Barta's bound for the XXZ model on a tube of 6 stacked triangles

For 18 spins 1/2, H = Σ (−SᵢˣSⱼˣ − SᵢʸSⱼʸ + 2 SᵢᶻSⱼᶻ) over 33 bonds: 1–2, 1–3, 1–4, 2–3, 2–5, 3–6, 4–5, 4–6, 4–7, 5–6, 5–8, 6–9, 7–8, 7–9, 7–10, 8–9, 8–11, 9–12, 10–11, 10–12, 10–13, 11–12, 11–14, 12–15, 13–14, 13–15, 13–16, 14–15, 14–17, 15–18, 16–17, 16–18, 17–18. Bound the lowest energy E with total Sᶻ = 0, and the step from E to the lowest energy with Sᶻ = 1.

Bounds are rounded outwards (lower ones down, upper ones up) unless marked “about”, and the stars' minima are rounded down. Errors and the step's range come from the printed bounds.

Every exchange element is −1/2, though the graph has odd loops, so E ≥ min Hψ/ψ for any ψ > 0 on the 48,620 configurations with 9 spins down. If a counts antiparallel bonds, ψ = 1 has Hψ/ψ = 16.5 − 1.5a. As a is at most 27 and averages 33×2×9×9/(18×17) = 297/17, −24 ≤ E ≤ −9.705.

Take ψ = tᵃ with t = 1.36. Exchanging an antiparallel bond's spins adds −½t^(the change in a) to the diagonal energy. The worst configuration at 12 of the 23 values of a:
a | configurations | down spins of the worst | Hψ/ψ
27 | 6 | {2,3,4,8,9,10,14,15,16} | −10.5 − ½(4t⁻¹ + 10t⁻² + 8t⁻⁴ + 2t⁻⁵ + 3t⁻⁶) ≥ −16.296
25 | 156 | {1,3,5,8,9,10,14,15,16} | −8.5 − ½(t + 3 + 3t⁻¹ + 10t⁻² + t⁻³ + 5t⁻⁴ + t⁻⁵ + t⁻⁶) ≥ −15.603
23 | 1008 | {1,3,5,7,8,10,14,15,16} | −6.5 − ½(2t² + t + 5 + 3t⁻¹ + 7t⁻² + t⁻³ + 3t⁻⁴ + t⁻⁵) ≥ −15.270
21 | 3240 | {2,3,7,8,9,10,14,15,16} | −4.5 − ½(t⁶ + 2t² + 2t + 4 + 2t⁻¹ + 6t⁻² + 3t⁻⁴ + t⁻⁵) ≥ −15.777
19 | 6030 | {1,3,7,8,9,11,14,15,16} | −2.5 − ½(t⁶ + 4t² + 3t + 5 + t⁻¹ + 4t⁻² + t⁻³) ≥ −15.551
17 | 6924 | {1,3,7,8,9,11,13,14,16} | −0.5 − ½(t⁶ + 7t² + 3t + 6) ≥ −15.178
15 | 4988 | {3,4,5,6,10,11,13,14,15} | 1.5 − ½(t⁶ + 2t⁵ + t³ + 4t² + 2t + 5) ≥ −15.134
13 | 1512 | {1,2,7…12,16} | 3.5 − ½(3t⁶ + 3t⁴ + 2t + 4 + t⁻¹) ≥ −14.851
11 | 390 | {1,4,7,10…15} | 5.5 − ½(3t⁵ + 4t⁴ + 4t²) ≥ −12.021
9 | 152 | {1,2,3,10…15} | 7.5 − ½(3t⁶ + 6t⁵) ≥ −15.950
7 | 12 | {1…8,10} | 9.5 − ½(5t² + 2) ≥ 3.876
3 | 2 | {1…9} | 13.5 − ½(3t⁶) ≥ 4.008
The other values of a give at least −15.759, so E ≥ −16.296.

For comparison, a star of d bonds with Sᶻ = m has its lowest level at −Δ/4 − ½√((d+1)²/4 + (Δ² − 1)m²) if |m| ≤ (d − 1)/2, where Δ = 2 is the zz coupling. Its polarized states, at Δd/4, lie higher. H is half the sum of the stars of 3 and 4 bonds around every site, with the minima −0.5 − ½√(2² + 3×1²) and −0.5 − ½√(2.5² + 3×1.5²), so E ≥ ½(−6×1.823 − 12×2.303) = −19.287.

The eigenvector certifies −14.47258 ≤ E ≤ −14.47257. Barta's and Rayleigh's bounds, each optimized, with parameters counted after symmetry and errors relative to that upper end:
  tᵃ (1 parameter, 0.1 s): −16.261 (12%) and −14.052 (2.9%)
  a factor per bond (6 parameters, 0.1 s): −15.866 (9.6%) and −14.094 (2.6%)
  + pairs at distance 2 (11 parameters, 0.4 s): −15.543 (7.4%) and −14.382 (0.63%)
  + all pairs (18 parameters, 0.5 s): −15.220 (5.2%) and −14.411 (0.43%)
Rayleigh's best t is about 1.550, and at its unrounded value Barta's bound is about −40.1.

With 8 spins down, such functions give [−14.859, −13.905]. So by them alone the step lies between −14.859 + 14.411 = −0.448 and −13.905 + 15.22 = 1.315, which doesn't even show its sign. That sector's eigenvector certifies [−13.98264, −13.98263], and the two eigenvectors narrow the difference to [0.48993, 0.48995].